¹⁹F in the p1/2–s1/2–d5/2 shell model with pairing and quadrupole forces

¹⁹F is modelled as three protons and four neutrons outside an inert ¹²C core, in the finite basis of the orbits 0p1/2, 1s1/2 and 0d5/2 at ε = 0, 3.1 and 3.9 MeV. They interact only through isovector pairing of time-reversed states, with G = 1 MeV (so that a J = 0 pair in one orbit gains (j + ½)G), and the force −0.2 MeV·(r₁r₂/b²)² P₂(cos θ₁₂) between distinct nucleons, for oscillator orbitals of length b. Bound the ground-state energy E, the lowest of 3,147 levels.

After allowing for any numerical error, bounds are rounded outwards (lower ones down, upper ones up). Gaps come from the printed numbers, and each set of other percentages is rounded to sum to 100%.

Diagonal elements of the interaction V, in MeV:
p1/2–p1/2, J = 0, 1: −1.00, 0
p1/2–s1/2, J = 0, 1: 0, 0 (T = 0) and 0, 0 (T = 1)
p1/2–d5/2, J = 2, 3: 0, 0 (T = 0) and 0, 0 (T = 1)
s1/2–s1/2, J = 0, 1: −1.00, 0
s1/2–d5/2, J = 2, 3: 0.08, −0.40 (T = 0) and −0.08, 0.40 (T = 1)
d5/2–d5/2, J = 0…5: −3.56, −0.37, −0.06, 0.23, 0.28, −0.20
Between J = 0 pairs in p1/2, s1/2, d5/2, V ≈ [−1.00, −1.00, −1.73; −1.00, −1.00, −2.42; −1.73, −2.42, −3.56].

Average over all determinants of protons (p1/2)² (s1/2)¹, neutrons (p1/2)² (s1/2)². Pair counts times means of the unrounded V, isospin 0 then 1, are 3·0 + 3·(−1.000) for p1/2–p1/2 and 1.5·0 + 1.5·(−1.000) for s1/2–s1/2, with a mean of 0 for the other 12 pairs. With Σε = 9.3, this centroid, which E can't exceed, is about 4.80.

H is the sum over 21 pairs of V + (ε₁ + ε₂)/6, whose lowest eigenvalues, with their (J, T), are at least −4.837 (0⁺, 1), −0.001 (1⁺, 0), 0.037 (0⁺, 1) and 0.447 (3⁺, 0). So E ≥ 21·(−4.837) ≥ −101.58. By Sasaki's bound one pair state holds at most (7 − 1)/2 = 3 pairs, so filling the multiplets gives E ≥ 9·(−4.837) + 9·(−0.001) + 3·0.037 ≥ −43.44.

Minimizing ⟨H⟩ over two-body density matrices that obey necessary conditions gives a lower bound. Coupled to good angular momentum, the matrix has 30 entries, with ⟨T²⟩ ≥ 3/4. D, Q and G require ⟨O†O⟩ ≥ 0 for O = aa, a†a† and a†a, and T1 and T2 require ⟨O†O + OO†⟩ ≥ 0 for a†a†a† and a†a†a, in blocks labelled by the rank, parity and isospin of O. Where a row's optimum clearly violates a block not yet imposed, one is named.
conditions | blocks, largest size | E ≥ | gap | violated eigenvalue | time
D | 16, 3 | −101.58 | 2080% | G(1⁺, 0): −1.9 | 10 ms
DQ | 32, 3 | −101.58 | 2080% | G(1⁺, 0): −1.9 | 20 ms
DG | 36, 3 | −4.05 | 81% | T2(3/2⁺, 1/2): −0.078 | 20 ms
DQG | 52, 3 | −4.05 | 81% | T2(3/2⁺, 1/2): −0.078 | 30 ms
+T1 | 75, 8 | −4.05 | 81% | T2(3/2⁺, 1/2): −0.078 | 70 ms
+T2 | 102, 24 | −2.99 | 60% | – | 0.2 s
From above, Hartree–Fock (60 ms) gives 4.59 and diagonalization in the better parity sector (1,568 states, 50 ms) gives −0.08. So −2.99 ≤ E ≤ −0.08 MeV, with the lower bound from the +T2 row, whose own certificate isn't printed. Gaps to that upper bound are shares of 4.88 MeV, the trial state's gain below the centroid.

In the trial state, the DQG certificate's squares make up its gap of 3.97 MeV (G 83%, D 17%). Of its 20 G blocks, these matter most. Listed, from unrounded values, are the lowest eigenvalue at the DQ optimum, the MeV lost if the block is dropped, its squares' value in the trial state, and the main transitions in its leading square.
block | eigenvalue | loss | value | transitions
(1⁺, 0) | −1.93 | 6.5 | 0.87 | 95% d5/2→d5/2, 5% s1/2→s1/2
(3⁻, 0) | −1.76 | 2.2 | 0.18 | 89% d5/2→p1/2, 11% p1/2→d5/2
(2⁻, 0) | −1.76 | 1.8 | 0.13 | 89% d5/2→p1/2, 11% p1/2→d5/2
(3⁺, 0) | −1.78 | 1.7 | 1.14 | 55% d5/2→s1/2, 28% s1/2→d5/2, 17% d5/2→d5/2
(1⁻, 0) | −1.90 | 0.94 | 0.19 | 89% s1/2→p1/2, 11% p1/2→s1/2
(2⁺, 0) | −1.78 | 0.87 | 0.39 | 61% d5/2→s1/2, 39% s1/2→d5/2
(0⁻, 0) | −1.90 | 0.80 | 0.06 | 89% s1/2→p1/2, 11% p1/2→s1/2
(5⁺, 0) | −1.65 | 0.61 | 0.05 | 100% d5/2→d5/2

The orbits' occupations (uncertified), and the number of pairs in the fullest J = 0 isotriplet, with I the total spin:
optimum | p1/2 | s1/2 | d5/2 | pairs | ⟨I²⟩
DQ | 1.49 | 1.54 | 3.96 | 21.00 | −184.8
DQG | 3.09 | 1.47 | 2.45 | 3.00 | 0.0
+T1 | 3.09 | 1.47 | 2.45 | 3.00 | 0.0
+T2 | 3.52 | 1.32 | 2.16 | 3.06 | 0.1
Hartree–Fock | 4.00 | 1.97 | 1.03 | 3.00 | 7.2
diagonalization | 3.68 | 1.87 | 1.45 | 2.93 | 0.8
The +T2 optimum is still no state, as an odd number of nucleons has ⟨I²⟩ ≥ 3/4.

With ⟨H⟩ ≤ −0.08 added, the last rung proves that the lowest state has, on average, 1.93 to 4.00 nucleons in p1/2, 0.04 to 3.10 in s1/2 and 0.50 to 4.08 in d5/2.